Bazley's bounds for two particles on a 3-sphere, with Lorentzian repulsion

Two spin-½ fermions on the surface of a 3-sphere in ℝ⁴ have H = −½(∇₁² + ∇₂²) + V, with V = 8/(0.25 + r²) along the chord r, for unit radius. E is the lowest level of symmetry ¹P°, whose states are functions of r times z₁ + z₂.

Bounds are rounded outwards (lower ones down, upper ones up). Gaps come from the printed numbers.

Write the state as f(r) times the free state with orbital momenta 0 and 1. On f, H = 3/2 + K + V, and means ⟨…⟩ have the weight r²(4 − r²)^(3/2) on [0, 2]. Here Krᵏ = ¼k(k + 6) rᵏ − k(k + 1) rᵏ⁻², so Kr² = −6 + 4r² and Kr⁴ = −20r² + 10r⁴. ⟨Krᵏ⟩ = 0 gives ⟨r²⟩ = 3/2, ⟨r⁴⟩ = 3, ⟨r⁶⟩ = 7, ⟨r⁸⟩ = 18 and ⟨r¹⁰⟩ = 99/2.

K has eigenfunctions f₀ = 1, f₁ = 1 − (2/3)r² and f₂ = 1 − (5/3)r² + (1/2)r⁴, at 0, 4 and 10, and ⟨f₁²⟩ = ⟨1 − (4/3)r² + (4/9)r⁴⟩ = 1 − 2 + 4/3 = 1/3 and ⟨f₂²⟩ = ⟨1 − (10/3)r² + (34/9)r⁴ − (5/3)r⁶ + (1/4)r⁸⟩ = 1 − 5 + 34/3 − 35/3 + 9/2 = 1/6. If P projects on the first n, Schwarz's inequality gives Bazley's V ≥ P(PV⁻¹P)⁻¹P. K plus this smaller operator is an n × n matrix with all other levels untouched, so its levels are lower bounds. V⁻¹ = (0.25 + r²)/8 needs
⟨f₀|0.25 + r²|f₀⟩ = ⟨1/4 + r²⟩ = 1/4 + 3/2 = 7/4
⟨f₀|0.25 + r²|f₁⟩ = ⟨1/4 + (5/6)r² − (2/3)r⁴⟩ = 1/4 + 5/4 − 2 = −1/2
⟨f₁|0.25 + r²|f₁⟩ = ⟨1/4 + (2/3)r² − (11/9)r⁴ + (4/9)r⁶⟩ = 1/4 + 1 − 11/3 + 28/9 = 25/36
⟨f₀|0.25 + r²|f₂⟩ = ⟨1/4 + (7/12)r² − (37/24)r⁴ + (1/2)r⁶⟩ = 1/4 + 7/8 − 37/8 + 7/2 = 0
⟨f₁|0.25 + r²|f₂⟩ = ⟨1/4 + (5/12)r² − (139/72)r⁴ + (55/36)r⁶ − (1/3)r⁸⟩ = 1/4 + 5/8 − 139/24 + 385/36 − 6 = −2/9
⟨f₂|0.25 + r²|f₂⟩ = ⟨1/4 + (1/6)r² − (43/18)r⁴ + (121/36)r⁶ − (77/48)r⁸ + (1/4)r¹⁰⟩ = 13/36.
Normalized, V⁻¹ ≈ [[0.2188, −0.1083, 0], [−0.1083, 0.2604, −0.1179], [0, −0.1179, 0.2708]], which is inverted before rounding.
n = 1 gives the level 8/(7/4) ≈ 4.571, but f₁ stays at 4, so only E − 3/2 ≥ 4.
For n = 2, inverting and adding K gives [[5.7554, 2.3925], [2.3925, 8.8345]], with lowest eigenvalue 7.29495 − √(1.53955² + 2.3925²) ≈ 4.450 < 10, so E − 3/2 ≥ 4.449.
For n = 3, inverting and adding K gives [[6.1457, 3.1812, 1.3843], [3.1812, 10.4283, 2.7972], [1.3843, 2.7972, 14.9095]], with lowest eigenvalue 4.451 < 18, so E − 3/2 ≥ 4.451.

Rayleigh–Ritz in the same functions gives upper bounds. Here are the bounds on E − 3/2, with gaps relative to V's shift of this level, about 4.45.
n | lower | upper | gap
1 | 4.000 | 6.364 | 53%
2 | 4.4499 | 4.4532 | 0.074%
4 | 4.451496 | 4.451541 | 0.0010%
8 | 4.45152866 | 4.45152886 | 4.5×10⁻⁶%
16 | 4.45152883791 | 4.45152883795 | 9.0×10⁻¹⁰%
Altogether 5.95152883791 ≤ E ≤ 5.95152883795.